Two fermions and an impurity in a one-dimensional trap

Two identical fermions A of mass 2 and an atom B of mass 3 move on a continuous line, each in a harmonic trap with ħ = ω = 1. Pairs repel by gδ(x − x′), with g(AB) = 2. E is the third level of odd parity of the internal motion, without the centre of mass's ½.

Bounds are rounded outwards (lower ones down, upper ones up). Gaps come from the printed numbers.

In mass-scaled coordinates this is a plane oscillator, where a pair of reduced mass μ makes a δ line of strength γ = g√μ: 2√(6/5) = 2.1909 for AB. Each ordering fills a wedge of angle φ, with cos²φ = 1 × (6/5)/2² = 3/10 (56.789°) for AAB and cos²φ = (6/5) × (6/5)/3² = 4/25 (66.422°) for ABA. Free levels are 2, 4, 4, 6, 6, 6, 8, 8, …, and hard cores on all three pairs give 3 + 180°/66.422° in ABA, so 4 ≤ E ≤ 5.710.

In the free states with (2, 1) and (0, 3) quanta along and across AA, √π V = 2 × 2.1909 × [[77/400, 0.2728], [0.2728, 7/16]] ≈ [[0.843, 1.195], [1.195, 1.917]], with eigenvalues 0.070 and 2.690, so first order estimates 4 + 2.690/√π = 5.518.

Weinstein weakens each line by letting it act on only n Hermite modes. With G their free resolvent, each negative eigenvalue of 1/γ + G(ε) is a level lifted above ε. Take ε = 4.25 and the mode x exp(−x²/2), which leaves 2.75 for the motion across. On one line G = Γ(−1.125)/2Γ(−0.625) = −1.0215. Between lines whose directions differ by θ, √π G = Σⱼ C(2j, j) 4⁻ʲ cos²ʲ⁻¹θ (cos²θ − 2j sin²θ)/(2j + 2 − ε):
AB and the other AB, θ = 180° − 66.422°: −√(4/25) × [−1/2.25 + (19/25)/0.25 − (24/125)/1.75 − (122/3125)/3.75 − 0.00735/5.75 + …], so the whole series gives G = −0.5583.
On the normalized difference of the AB modes, 1/γ + G = 0.4564 − 1.0215 + 0.5583 ≈ −0.0068. Of three free levels under 4.25, two can stay, so E ≥ 4.25. At 4.3, 0.079 lifts zero of three, too few.

Rayleigh–Ritz with polynomials in each wedge's polar coordinates gives upper bounds. Gaps are relative to the shift from 4, about 0.887.
n | trial functions | lower | upper | gap | time
1 | hard cores | 4.25 | 5.71 | 165% | 40 ms
2 | hard cores | 4.86 | 5.71 | 96% | 50 ms
4 | 40 | 4.8854 | 4.8866 | 0.14% | 50 ms
8 | 84 | 4.88640 | 4.88652 | 0.014% | 60 ms
16 | 180 | 4.886502 | 4.886520 | 0.0020% | 0.11 s
32 | 288 | 4.8865170 | 4.8865198 | 0.00032% | 0.22 s
So 4.8865170 ≤ E ≤ 4.8865198.

The same methods enclose the other low levels of this symmetry.
level | free | bounds (lower at n = 8) | all cores hard
lowest | 2 | [2.977345, 2.977380] | 1 + 180°/66.422° ≈ 3.710 in ABA
second | 4 | [4.034849, 4.034851] | 1 + 180°/56.789° ≈ 4.170 in AAB
fourth | 6 | [6.030040, 6.030044] | 3 + 180°/56.789° ≈ 6.170 in AAB
fifth | 6 | [6.748840, 6.748877] | 1 + 360°/56.789° ≈ 7.339 in AAB
sixth | 6 | [6.83102, 6.83126] | 5 + 180°/66.422° ≈ 7.710 in ABA

Scaling all couplings:
g(AB) | lower at n = 16 | upper
0.2 | 4.1423095 | 4.1423097
1 | 4.5643427 | 4.5643475
4 | 5.215258 | 5.215295
20 | 5.611629 | 5.611678